Weighted clusters for the spin-1/2 XXZ model on the bilayer checkerboard lattice, J = (−1, −1, −1), Δ = −4

Spins 1/2 sit on the infinite bilayer checkerboard lattice. Its 2D cell has four sites (A1 to A4), and A2(−1,0) is A2 shifted by (−1,0) cells. Each cell's 14 bonds form three symmetry classes:
class 1, J₁ = −1: A1–A2, A1–A2(−1,0), A1–A2(0,1), A1–A2(−1,1), A3–A4, A3–A4(1,0), A3–A4(0,−1), A3–A4(1,−1) (in a layer, making separate nets)
class 2, J₂ = −1: A1–A1(0,1), A2–A2(1,0), A3–A3(1,0), A4–A4(0,1) (in a layer, making chains)
class 3, J₃ = −1: A1–A4, A2–A3 (rungs, making dimers)
H = Σ J (SˣᵢSˣⱼ + SʸᵢSʸⱼ + Δ SᶻᵢSᶻⱼ) counts each bond once, with Δ = −4 and ħ = 1. Bound the ground-state energy per site, e.

Bounds are rounded outwards (lower ones down, upper ones up). Unless stated otherwise, gaps and percentages come from the printed numbers.

Let t₁, t₂, t₃ be the means of ⟨SˣSˣ + SʸSʸ⟩ over each class and z₁, z₂, z₃ those of ⟨SᶻSᶻ⟩ over each class. Then e = −2t₁ − t₂ − 0.5 t₃ + 8z₁ + 4z₂ + 2z₃. One bond splits by its total Sᶻ, with levels −1.5, −0.5, 1. Term by term, e ≥ −(7/2) × 1.5 = −5.2500.

Any state bounds e from above. These repeat a unit along the given cell vectors, perhaps with commuting or disjoint gates on top, so that interval arithmetic can evaluate them on the infinite lattice.
optimized unit | repeated by | e ≤
four unentangled spins | (1,0) (0,1) | −1.5 + 10⁻⁶
four spins with 14 commuting gates exp(−iθSᶻSᶻ), one a bond, in local axes | (1,0) (0,1) | −1.5817
one 16-site cluster | (2,−2) (1,1) | −1.5599
one 16-site cluster joined by four 4-site gates | (2,−2) (1,1) | −1.5869

For Anderson's cluster bound, spread one cell's total couplings, −8 for t₁, −4 for t₂, −2 for t₃, 32 for z₁, 16 for z₂ and 8 for z₃, over the matching terms in a cluster, to make an operator W. Averaged over its symmetry copies, ⟨W⟩ = 4e in the ground state, so e ≥ λ/4 for its lowest eigenvalue λ. The weights can be tuned, and other terms added with weights that cancel over equivalent places, since neither changes that average. These are six of 50 clusters tried with tuned weights, each the best trade-off of bound and simplicity in its size range, except III, picked as a weaker contrast:
I, a class-2 bond with four of its ten neighbours: A1, A1(0,1), A2(−1,1), A2(0,1), A4, A2(−1,0)
II, A1 with its seven neighbours: A1, A4, A1(0,1), A1(0,−1), A2, A2(−1,0), A2(0,1), A2(−1,1)
III, a tetrahedron with four of its 16 neighbours: A1, A2, A1(0,−1), A2(−1,0), A3, A4, A3(−1,0), A4(0,−1)
IV, A1 with its seven neighbours and two further sites: A1, A4, A1(0,1), A1(0,−1), A4(0,1), A4(0,−1), A2, A2(−1,0), A2(0,1), A2(−1,1)
V, A1 with its seven neighbours and four further sites: A1, A4, A1(0,1), A1(0,−1), A2, A2(−1,0), A2(0,1), A2(−1,1), A3, A3(−1,0), A3(0,1), A3(−1,1)
VI, a class-3 bond with its twelve neighbours: A1, A4, A1(0,1), A1(0,−1), A4(0,1), A4(0,−1), A2, A3, A2(−1,0), A2(0,1), A3(−1,0), A3(0,1), A2(−1,1), A3(−1,1)

The table has certified lower bounds on e, with the number of free weights in brackets. The gap is from a row's best bound to the best trial state's energy, relative to that energy's magnitude, 1.5869.
cluster | sites | bonds by class | equal weights | tuned weights | added pair terms | added four-site terms | gap | seconds
I | 6 | 5+2+1 | −2.4007 | −1.9309 (10) | −1.9083 (14) | −1.9077 (41) | 20% | 0.2
II | 8 | 8+4+1 | −2.1358 | −1.7453 (4) | none free | −1.7453 (6) | 10% | 0.6
III | 8 | 8+4+4 | −2.1081 | none free | none free | none free | 33% | 0.3
IV | 10 | 8+6+3 | −2.1319 | −1.7270 (8) | −1.7178 (14) | not run | 8.2% | 1
V | 12 | 12+6+5 | −1.9585 | −1.7189 (10) | −1.7078 (20) | not run | 7.6% | 4
VI | 14 | 16+8+7 | −1.9024 | −1.7026 (8) | −1.6969 (12) | not run | 6.9% | 8
On VI, tuned weights close 63% of the gap from −1.9024 and added pair terms 1.8%. The 6 sites of I beat the 8 of III by 0.2004.

Number the sites of V from 1 to 12. Each row's terms share its weight evenly.
for | terms | equal weight | mean in a ground state of that W | tuned weight
t₁ | 1–5, 1–6, 1–7, 1–8 | −8/3 | 0.194 | −7.57
t₁ | 2–9, 2–10, 2–11, 2–12 | −8/3 | 0.240 | −1.87
t₁ | 3–7, 3–8, 4–5, 4–6 | −8/3 | 0.303 | 1.44
t₂ | 1–3, 1–4 | −4/3 | 0.222 | −4.6
t₂ | 5–6, 7–8 | −4/3 | 0.256 | 0.54
t₂ | 9–10, 11–12 | −4/3 | 0.287 | 0.06
t₃ | 1–2 | −0.4 | 0.118 | −2.01
t₃ | 5–9, 6–10, 7–11, 8–12 | −1.6 | 0.203 | 0.01
z₁ | 1–5, 1–6, 1–7, 1–8 | 32/3 | −0.065 | 21.45
z₁ | 2–9, 2–10, 2–11, 2–12 | 32/3 | −0.072 | −0.37
z₁ | 3–7, 3–8, 4–5, 4–6 | 32/3 | −0.087 | 10.92
z₂ | 1–3, 1–4 | 16/3 | −0.052 | 10.75
z₂ | 5–6, 7–8 | 16/3 | −0.068 | 5.11
z₂ | 9–10, 11–12 | 16/3 | −0.098 | 0.14
z₃ | 1–2 | 1.6 | −0.073 | 7.38
z₃ | 5–9, 6–10, 7–11, 8–12 | 6.4 | −0.126 | 0.62
Equal weights let t₁ be 0.194 on 1–5 but 0.303 on the equivalent 3–7. Tuning gives these two terms the weights −1.9 and 0.36, and both means become 0.140 in a mixture of the tuned W's lowest states. For total Sᶻ = 0, 1, 2, 3, 4, W's lowest levels are −6.8752, −6.8753, −6.8126, −6.7003, −6.5232, and no other sector goes below the least of them. With these rounded weights, interval Cholesky factorization proves W ≥ −6.8754, so e ≥ −1.7189.

That optimum still tells apart operators that the lattice makes equivalent. Added terms equalize the sets (a), (b) and (c) in turn, each the best of up to four tried, using four of the ten further free weights.
set | added terms | mean just before its turn | weight
(a) | SˣSˣ + SʸSʸ on 5–8, 6–7 | 0.085 | −0.1
(a) | SˣSˣ + SʸSʸ on 9–12, 10–11 | 0.151 | 0.1
(b) | Sᶻ₁Sᶻ₉, Sᶻ₁Sᶻ₁₀, Sᶻ₁Sᶻ₁₁, Sᶻ₁Sᶻ₁₂ | 0.043 | −1.6
(b) | Sᶻ₂Sᶻ₅, Sᶻ₂Sᶻ₆, Sᶻ₂Sᶻ₇, Sᶻ₂Sᶻ₈ | 0.047 | 3.2
(b) | Sᶻ₃Sᶻ₁₁, Sᶻ₃Sᶻ₁₂, Sᶻ₄Sᶻ₉, Sᶻ₄Sᶻ₁₀ | 0.034 | −1.6
(c) | Sᶻ₂Sᶻ₃, Sᶻ₂Sᶻ₄ | 0.095 | 1.5
(c) | Sᶻ₅Sᶻ₁₀, Sᶻ₆Sᶻ₉, Sᶻ₇Sᶻ₁₂, Sᶻ₈Sᶻ₁₁ | 0.078 | −1.5
The 16 earlier weights are now −8, −1.5, 1.5, −4.6, 0.5, 0.1, −1.8, −0.2, 21.5, 0.4, 10.1, 11.7, 4, 0.3, 9, −1. With this rounding, W ≥ −6.8519, so e ≥ −1.7130, a gain of 0.0059. With unrounded weights, the three steps bring 26%, 21% and 53% of the gain. The table's −1.7078 comes from a separate certificate, with all 20 free weights tuned to seven decimals.

The best lower bound is the table's entry for VI with added pair terms, whose certificate isn't printed. So −1.6969 ≤ e ≤ −1.5869, which is 0.0869 to 0.1969 below the unentangled state's −1.5.
uncertified mean | optimum of cluster VI | best trial state | difference × coefficient in e
t₁ | 0.1447 | 0.0406 | 0.2082
t₂ | 0.1447 | 0.0698 | 0.0749
t₃ | 0.1870 | 0.0657 | 0.0607
z₁ | −0.0679 | −0.0026 | 0.5224
z₂ | −0.0678 | −0.2304 | −0.6504
z₃ | −0.1772 | −0.2303 | −0.1062
The last column adds up to 0.1096, which differs from cluster VI's gap of 0.1100 owing to rounding.

Retuning cluster V, without added terms, at other values of Δ gives these bounds, beside some of its uncertified means:
Δ | e ≥ | z₁ | z₂ | z₃
−7 | −2.7294 | −0.05 | −0.13 | −0.23
−6 | −2.3766 | −0.06 | −0.13 | −0.22
−5 | −2.0359 | −0.06 | −0.11 | −0.21
−3 | −1.4485 | −0.06 | −0.06 | −0.12
−2 | −1.2511 | −0.04 | −0.04 | −0.06
0 | −0.9773 | −0.03 | −0.04 | −0.03
Used as a trial state at another Δ, the original ground state has energy e + (−2z₁ − z₂ − 0.5 z₃)(Δ + 4), which can't be below that row's bound. Since e ≤ −1.5869, Δ = −2 gives 2z₁ + z₂ + 0.5 z₃ ≤ (−1.2511 + 1.5869)/(−2) ≤ −0.167 and Δ = −7 gives 2z₁ + z₂ + 0.5 z₃ ≥ (−2.7294 + 1.5869)/3 ≥ −0.381.